Local-energy lower bounds in the Pᵉ sector of charges −2, −1, +4 with masses 1, 3, 3

Particles 1, 2 and 3 have charges −2, −1, +4 and masses 1, 3, 3, and move in continuous space. With ħ = 1,
H = p₁²/2 + p₂²/6 + p₃²/6 − 8/r₁ − 4/r₂ + 2/r₁₂,
where r₁ and r₂ are measured from particle 3 and p₃ = −p₁ − p₂.
The Pᵉ sector has L = 1 and even parity. It has no s orbitals, so its continuum starts at E∞ = −6, the 2p energy of the pair (1, 3), whose reduced mass is 0.75. Bound the bottom E₁ of its spectrum from below without knowing any higher level, with gaps relative to the binding energy B = E∞ − E₁.

Bounds and the final range are rounded outwards (lower ends down, upper ends up). Gaps come from the printed numbers.

Barta's inequality. Every function of the sector with L_z = 1 is A times a function of r₁, r₂, r₁₂, with wⱼ = xⱼ + iyⱼ and A = w₁z₂ − z₁w₂. Take φ = N exp(−S) with N = A, which needn't be normalizable. Writing ψ = φf gives ⟨H⟩ = ∫ |φ|² Σᵢ|∇ᵢf|²/(2mᵢ) + ⟨Hφ/φ⟩, so E₁ is at least the infimum of the local energy Hφ/φ = V + Σᵢ(ΔᵢS − |∇ᵢS|² + 2∇ᵢS·∇ᵢN/N)/(2mᵢ), as the kinetic energy annihilates N. The poles of the potential V cancel if S's slope in each distance is exactly that pair's reduced mass times its attraction, divided by 1 plus the order of N's zero where that pair meets, here 0.75 × 8/2, 1.5 × 4/2 and −0.75 × 2/2. That gives S₀ = 3r₁ + 3r₂ − 0.75r₁₂ and, with θᵢ the angle at particle i,
Hφ/φ = −9.375 + 2.25 cos θ₁ + 0.75 cos θ₂ − 3 cos θ₃.
This is least on a straight line, since a stationary triangle would need all three cosines' coefficients to share a strict sign. With particle 1, 2 or 3 in the middle it is −13.875, −10.875 or −3.375, so E₁ ≥ −13.875. Dropping the repulsion and p₃² gives −14, which is worse. From above, 126 Hylleraas terms give E₁ ≤ −7.2473, which sets the scale B ≈ 1.247.

Cubic corrections. Take S = S₀ + P/(ℓ² + r₁² + r₂²) with ℓ = 1, where the cubic P leaves those slopes unchanged wherever two particles meet. Hφ/φ is concave in P, so the best P solves a convex problem. Its terms were dropped one at a time, always the one least missed on a sample of triangles. The table admits them in the reverse order, and gives the best bound so far:
term added | E₁ ≥ | gap/B
r₁₂² | −13.875 | 5.3
r₂(r₁² − r₁₂²) | −11.73 | 3.6
r₁³ | −10.44 | 2.6
[r₁r₂(r₁ + r₂ − r₁₂) + r₁₂(r₁² + r₂²)/2] | −10.36 | 2.5
r₁(r₂² − r₁₂²) | −10.16 | 2.3
r₁₂³ | −10.01 | 2.2
r₂³ | −8.92 | 1.3
r₁² | −8.72 | 1.2
r₂² | −8.51 | 1.0
r₁₂(r₁² − r₂²) | −8.5 | 1.0
With all the terms, ℓ = 0.5 gives −8.66, ℓ = 3 gives −8.9 and ℓ = 8 gives −11.14.

Certificates. Clearing denominators turns Hφ/φ − E into a polynomial of degree 11, and its Bernstein coefficients are checked to be nonnegative on boxes of size and shape that cover all triangles, however large. With P's coefficients rounded, which can cost a little,
P = 0.5r₁₂² − 0.79r₂(r₁² − r₁₂²) proves E₁ ≥ −11.76;
P = 0.6r₁₂² − 1.2r₁³ − 0.25r₁₂³ − 0.65r₁(r₂² − r₁₂²) − 0.83r₂(r₁² − r₁₂²) + 0.87[r₁r₂(r₁ + r₂ − r₁₂) + r₁₂(r₁² + r₂²)/2] proves E₁ ≥ −10.06;
P = 0.846r₁² + 1.08r₂² + 0.496r₁₂² − 1.42r₁³ − 1.39r₂³ − 0.581r₁₂³ − 1.05r₁(r₂² − r₁₂²) − 1.04r₂(r₁² − r₁₂²) + 1.04[r₁r₂(r₁ + r₂ − r₁₂) + r₁₂(r₁² + r₂²)/2] proves E₁ ≥ −8.52. On a few triangles, the local energy of S₀ compares as follows with that for the last P, whose three parts use the unrounded slopes:
r₁, r₂, r₁₂ | Hφ/φ for S₀ | S's three slopes | V | terms linear in S | quadratic term | Hφ/φ
0.3, 0.6, 0.3 | −13.9 | 3.01, 2.84, −0.232 | −26.7 | 30.9 | −12.1 | −7.9
0.3, 0.6, 0.6 | −8.9 | 3.06, 2.93, 0.0371 | −30.0 | 33.3 | −9.9 | −6.6
0.3, 1.5, 1.8 | −3.4 | 3.19, 1.92, 0.339 | −28.22 | 30.55 | −7.36 | −5.03
0.6, 0.3, 0.3 | −10.9 | 2.67, 3.13, −0.231 | −20.00 | 23.44 | −10.46 | −7.02
0.6, 0.9, 1.2 | −6.4 | 2.80, 2.48, 0.395 | −16.1 | 15.7 | −7.9 | −8.3
0.6, 3, 3 | −8.7 | 3.09, 1.42, 0.484 | −14.0 | 14.6 | −7.7 | −7.1
1.2, 1.5, 0.3 | −13.9 | 2.47, 2.16, −0.349 | −2.7 | 4.6 | −8.1 | −6.2
1.5, 0.6, 1.2 | −9.5 | 1.64, 2.99, 0.463 | −10.3 | 10.2 | −6.5 | −6.6

What holds the cubic bound down at ℓ = 1. The dual optimum (uncertified) is a distribution over the triangles where Hφ/φ is least. Each row merges nearby triangles and shows the heaviest:
weight | r₁, r₂, r₁₂
64% | 0.78, 0.96, 1.36
12% | infinitely large, as 1.00 : 1.00 : ≈ 0 (flat)
11% | 0.448, 0.448, ≈ 0 (flat)
6% | 0.786, 0.029, 0.757 (flat)
4% | infinitely large, as ≈ 0 : 1.00 : 1.00 (flat)
3% | ≈ 0, 1.17, 1.17 (flat)
< 1% | all others

Higher degrees. Take S = S₀ + P/(ℓ² + r₁² + r₂²)ⁿ, with P of degree 2n + 1 and ℓ from a coarse scan:
n | coefficients | ℓ | E₁ ≥ | gap/B | seconds
1 | 10 | 1 | −8.5 | 1.0 | 2
2 | 40 | 1 | −7.384 | 0.11 | 9
3 | 98 | 1 | −7.2626 | 0.012 | 50
So −7.2626 ≤ E₁ ≤ −7.2473. The binding energy lies between 1.2473 and 1.2626.